Symmetry sectors of spinless fermions on an open ladder of three rungs

The bonds ⟨ij⟩ are 1–2, 1–3, 2–4, 3–4, 3–5, 4–6, 5–6. N fermions have H = Σ [V nᵢnⱼ − t(cᵢ†cⱼ + cⱼ†cᵢ)]. Enclose the lowest eigenvalue E₀, and find its symmetry, for
  (a) N = 4; t = 3; V = 4
  (b) N = 4; t = 3; V = 6 on 1–2, 3–4, 5–6 and 2 elsewhere
  (c) N = 4; t = 1; V = −2

Bounds are rounded outwards (lower ones down, upper ones up).

(a) Label each site by its occupation, and order the creation operators by site. A symmetry relabels them, and reordering gives a sign. Split the 15 states by their signs under the site swap (1 2)(3 4)(5 6) and the site swap (1 6)(2 5)(3 4). In a sector, the amplitudes of a few configurations fix the rest, and each row below gives Hψ at one of them.

Sector (+ +), on 111100, 111010, 111001, 110011, 101101: [[16, 0, −6, 0, 0], [0, 12, 0, 0, 0], [−3, 0, 8, −3, 3], [0, 0, −12, 8, 0], [0, 0, 6, 0, 12]]. Its characteristic polynomial is x⁵ − 56x⁴ + 1160x³ − 10648x² + 38112x − 16128 = (x − 14)(x − 12)(x³ − 30x² + 212x − 96). At x = 0.48 − u, x³ − 30x² + 212x − 96 is −(u³ + 28.56u² + 183.8912u + 1.04…), which has no zero for u ≥ 0, and at x = 0.49 it has the other sign, about 0.79. The factor x − 12 vanishes at 12 and x − 14 vanishes at 14. So the lowest root lies between 0.48 and 0.49.

Sector (+ −), on 111100, 111010, 111001, 101110: [[16, 0, −6, 0], [0, 12, 0, 3], [−3, 0, 8, 0], [0, 6, 0, 12]]. Each diagonal entry, less the sizes of the rest of its row, gives the start of a Gershgorin disc: 10, 9, 5, 6. So no level is below 5.

Sector (− +), on 111010, 111001, 101110, 101101: [[12, −6, 3, 0], [−6, 8, 0, 3], [6, 0, 12, −6], [0, 6, −6, 12]]. Its polynomial is x⁴ − 44x³ + 612x² − 2808x + 1188. At x = 0.46 − u, it is u⁴ + 42.16u³ + 552.5496u² + 2272.50…u + 21.58…, and at x = 0.47 it is about −1.09. So the lowest root lies between 0.46 and 0.47.

Sector (− −), on 111010, 111001: [[12, −6], [−6, 8]]. Gershgorin's discs start at 6, 2. So no level is below 2.

So 0.46 ≤ E₀ ≤ 0.47, in sector (− +). Every level of the other sectors is at least 0.01 higher. A bound from the fully symmetric sector alone would have been false.

(b) Split the 15 states by their signs under the site swap (1 2)(3 4)(5 6) and the site swap (1 6)(2 5)(3 4).

Sector (+ +), on 111100, 111010, 111001, 110011, 101101: [[16, 0, −6, 0, 0], [0, 10, 0, 0, 0], [−3, 0, 8, −3, 3], [0, 0, −12, 12, 0], [0, 0, 6, 0, 10]]. Its polynomial is x⁵ − 56x⁴ + 1164x³ − 10900x² + 42584x − 39840 = (x − 10)(x⁴ − 46x³ + 704x² − 3860x + 3984). At x = 1.3 − u, x⁴ − 46x³ + 704x² − 3860x + 3984 is u⁴ + 40.8u³ + 534.74u² + 2254.032u + 57.5541, and at x = 1.4 it is −162.5424. The factor x − 10 vanishes at 10. So the lowest root lies between 1.3 and 1.4.

Sector (+ −), on 111100, 111010, 111001, 101110: [[16, 0, −6, 0], [0, 10, 0, 3], [−3, 0, 8, 0], [0, 6, 0, 10]]. Gershgorin's discs start at 10, 7, 5, 4. So no level is below 4.

Sector (− +), on 111010, 111001, 101110, 101101: [[10, −6, 3, 0], [−6, 8, 0, 3], [6, 0, 10, −6], [0, 6, −6, 10]]. Its polynomial is x⁴ − 38x³ + 432x² − 1348x − 1396. At x = −0.82 − u, it is u⁴ + 41.28u³ + 529.5144u² + 2135.33…u + 21.24…, and at x = −0.81 it is about −0.060. So the lowest root lies between −0.82 and −0.81.

Sector (− −), on 111010, 111001: [[10, −6], [−6, 8]]. Gershgorin's discs start at 4, 2. So no level is below 2.

So −0.82 ≤ E₀ ≤ −0.81, in sector (− +). Every level of the other sectors is at least 2.11 higher. A bound from the fully symmetric sector alone would have been false.

(c) Split the 15 states by their signs under the site swap (1 2)(3 4)(5 6) and the site swap (1 6)(2 5)(3 4).

Sector (+ +), on 111100, 111010, 111001, 110011, 101101: [[−8, 0, −2, 0, 0], [0, −6, 0, 0, 0], [−1, 0, −4, −1, 1], [0, 0, −4, −4, 0], [0, 0, 2, 0, −6]]. Its polynomial is x⁵ + 28x⁴ + 300x³ + 1516x² + 3512x + 2784 = (x + 6)(x⁴ + 22x³ + 168x² + 508x + 464). At x = −8.66 − u, x⁴ + 22x³ + 168x² + 508x + 464 is u⁴ + 12.64u³ + 46.4136u² + 49.89…u + 0.159…, and at x = −8.65 it is about −0.34. The factor x + 6 vanishes at −6. So the lowest root lies between −8.66 and −8.65.

Sector (+ −), on 111100, 111010, 111001, 101110: [[−8, 0, −2, 0], [0, −6, 0, 1], [−1, 0, −4, 0], [0, 2, 0, −6]]. Its polynomial is x⁴ + 24x³ + 208x² + 768x + 1020 = (x² + 12x + 30)(x² + 12x + 34). The factor x² + 12x + 30 first vanishes at −6 − √6 ≈ −8.45 and x² + 12x + 34 first vanishes at −6 − √2 ≈ −7.41. The lowest root is −6 − √6 ≈ −8.4495.

Sector (− +), on 111010, 111001, 101110, 101101: [[−6, −2, 1, 0], [−2, −4, 0, 1], [2, 0, −6, −2], [0, 2, −2, −6]]. Its polynomial is x⁴ + 22x³ + 168x² + 516x + 508. At x = −9.07 − u, it is u⁴ + 14.28u³ + 62.9694u² + 86.60…u + 0.758…, and at x = −9.06 it is about −0.10. So the lowest root lies between −9.07 and −9.06.

Sector (− −), on 111010, 111001: [[−6, −2], [−2, −4]]. Gershgorin's discs start at −8, −6. So no level is below −8.

So −9.07 ≤ E₀ ≤ −9.06, in sector (− +). Every level of the other sectors is at least 0.40 higher. A bound from the fully symmetric sector alone would have been false.